The Neumann gap of a polyomino of 25 squares

· · · A B · · ·
· · · C D E · ·
· F · · G H I ·
J K · L M N O P
Q R S T U · · ·
· · · V W X · ·
· · · · Y · · ·

With ∂ψ/∂n = 0 on the boundary of these 25 unit squares, the continuum −∇² has λ₁ = 0. Bound λ₂. Where is its eigenfunction steepest?

Bounds are rounded outwards (lower ones down, upper ones up). Widths come from the printed bounds.

Let m be the mean of ψ on a square. Over adjacent pairs, Σ(m − m′)² ≤ ∫|∇ψ|², and the variance within the squares is at most ∫|∇ψ|²/π². Adding the variances between and within them gives 1/λ₂ ≤ 1/a + 1/π², where a is the gap of the squares' graph Laplacian.

Dropping AC, EH, HN, IO, JQ, TU and VW leaves a tree. Join every pair of squares by its path. By Cauchy–Schwarz, 25/a is at most the largest total length of the paths through one link.

link | smaller side | sizes | each side's summed distances to it | total length
LM | FJKLQRSTV | 9, 16 | 26, 36 | 9×16 + 16×26 + 9×36 = 884
LT | FJKQRSTV | 8, 17 | 18, 52 | 8×17 + 17×18 + 8×52 = 858
GM | ABCDEGHI | 8, 17 | 13, 50 | 8×17 + 17×13 + 8×50 = 757
ST | FJKQRS | 6, 19 | 11, 70 | 6×19 + 19×11 + 6×70 = 743
RS | FJKQR | 5, 20 | 6, 89 | 5×20 + 20×6 + 5×89 = 665
DG | ABCDE | 5, 20 | 5, 70 | 5×20 + 20×5 + 5×70 = 550
KR | FJK | 3, 22 | 2, 110 | 3×22 + 22×2 + 3×110 = 440
MU | UWXY | 4, 21 | 5, 62 | 4×21 + 21×5 + 4×62 = 437
UW | WXY | 3, 22 | 2, 83 | 3×22 + 22×2 + 3×83 = 359
MN | NOP | 3, 22 | 3, 65 | 3×22 + 22×3 + 3×65 = 327
BD | AB | 2, 23 | 1, 92 | 2×23 + 23×1 + 2×92 = 253
NO | OP | 2, 23 | 1, 87 | 2×23 + 23×1 + 2×87 = 243
GH | HI | 2, 23 | 1, 77 | 2×23 + 23×1 + 2×77 = 223
FK | F | 1, 24 | 0, 133 | 24 + 133 = 157
JK | J | 1, 24 | 0, 133 | 24 + 133 = 157
AB | A | 1, 24 | 0, 115 | 24 + 115 = 139
QR | Q | 1, 24 | 0, 114 | 24 + 114 = 138
OP | P | 1, 24 | 0, 110 | 24 + 110 = 134
WX | X | 1, 24 | 0, 106 | 24 + 106 = 130
WY | Y | 1, 24 | 0, 106 | 24 + 106 = 130
HI | I | 1, 24 | 0, 100 | 24 + 100 = 124
CD | C | 1, 24 | 0, 94 | 24 + 94 = 118
DE | E | 1, 24 | 0, 94 | 24 + 94 = 118
TV | V | 1, 24 | 0, 86 | 24 + 86 = 110

So a ≥ 25/884 and λ₂ ≥ 0.0281. The full Laplacian has the diagonal (2, 2, 2, 4, 2, 1, 3, 4, 2, 2, 3, 2, 4, 3, 3, 1, 2, 3, 2, 4, 3, 2, 4, 1, 1). With 0.0673 taken off it, the pivots are 1.93, 1.42, 1.23, 1.71, 1.35, 0.933, 2.09, 2.20, 1.48, 1.93, 1.34, 1.93, 2.66, 1.59, 0.979, −0.089, 1.22, 0.610, 0.294, 0.729, 5.41, 0.509, 2.15, 0.468, 0.0057. Only P's is negative, so a > 0.0673 and λ₂ ≥ 0.0668. From above, try a bilinear ψ with these corner values:

  ·   ·   · −15 −14 −14   ·   ·   ·
  ·   ·   · −14 −14 −13 −12   ·   ·
  ·  24  24 −14 −12 −11 −11 −11   ·
 23  23  23   0  −4  −8 −10 −12 −12
 23  22  17   5   0  −4 −10 −12 −12
 22  21  15   6   2   1   2   ·   ·
  ·   ·   ·   4   3   3   2   ·   ·
  ·   ·   ·   ·   3   3   ·   ·   ·

Summed from A to Y, ∫|∇ψ|² = (4 + 4 + 16 + 30 + 16 + 6 + 220 + 34 + 10 + 4 + 136 + 244 + 192 + 136 + 24 + 0 + 12 + 196 + 672 + 136 + 120 + 48 + 16 + 10 + 0)/6 = 381, ∫ψ² = (7312 + 6808 + 6568 + 5640 + 4978 + 19884 + 2860 + 3616 + 4360 + 18634 + 16318 + 124 + 672 + 2368 + 4368 + 5184 + 17430 + 12754 + 4494 + 448 + 60 + 528 + 190 + 148 + 324)/36 = 8115/2 and ∫ψ = 11/4. Without its mean, ψ gives λ₂ ≤ 0.0940. On triangles of diameter h, Crouzeix–Raviart elements with Liu's correction, and conforming linear ones, give these lower and upper bounds:

h | edges | lower | upper | width/upper | time
1 | 169 | 0.0732 | 0.0946 | 23% | 40 ms
1/2 | 638 | 0.0787 | 0.0872 | 9.7% | 40 ms
1/4 | 2476 | 0.0811 | 0.0845 | 4.0% | 70 ms
1/8 | 9752 | 0.0821 | 0.0835 | 1.7% | 0.6 s (also bounding λ₃ to λ₆)

As the last mesh also gives λ₃ ≥ 0.204, the level is simple. An accurate trial state spends these percentages of its kinetic energy in each square, uncertified:

 ·  ·  · <1 <1  ·  ·  ·
 ·  ·  ·  1  2 <1  ·  ·
 · <1  ·  ·  7  2 <1  ·
<1  4  ·  9 11  5  1 <1
 1 10 28 11  6  ·  ·  ·
 ·  ·  ·  1  1 <1  ·  ·
 ·  ·  ·  · <1  ·  ·  ·

M, S and T take 50% of it, on 12% of the area.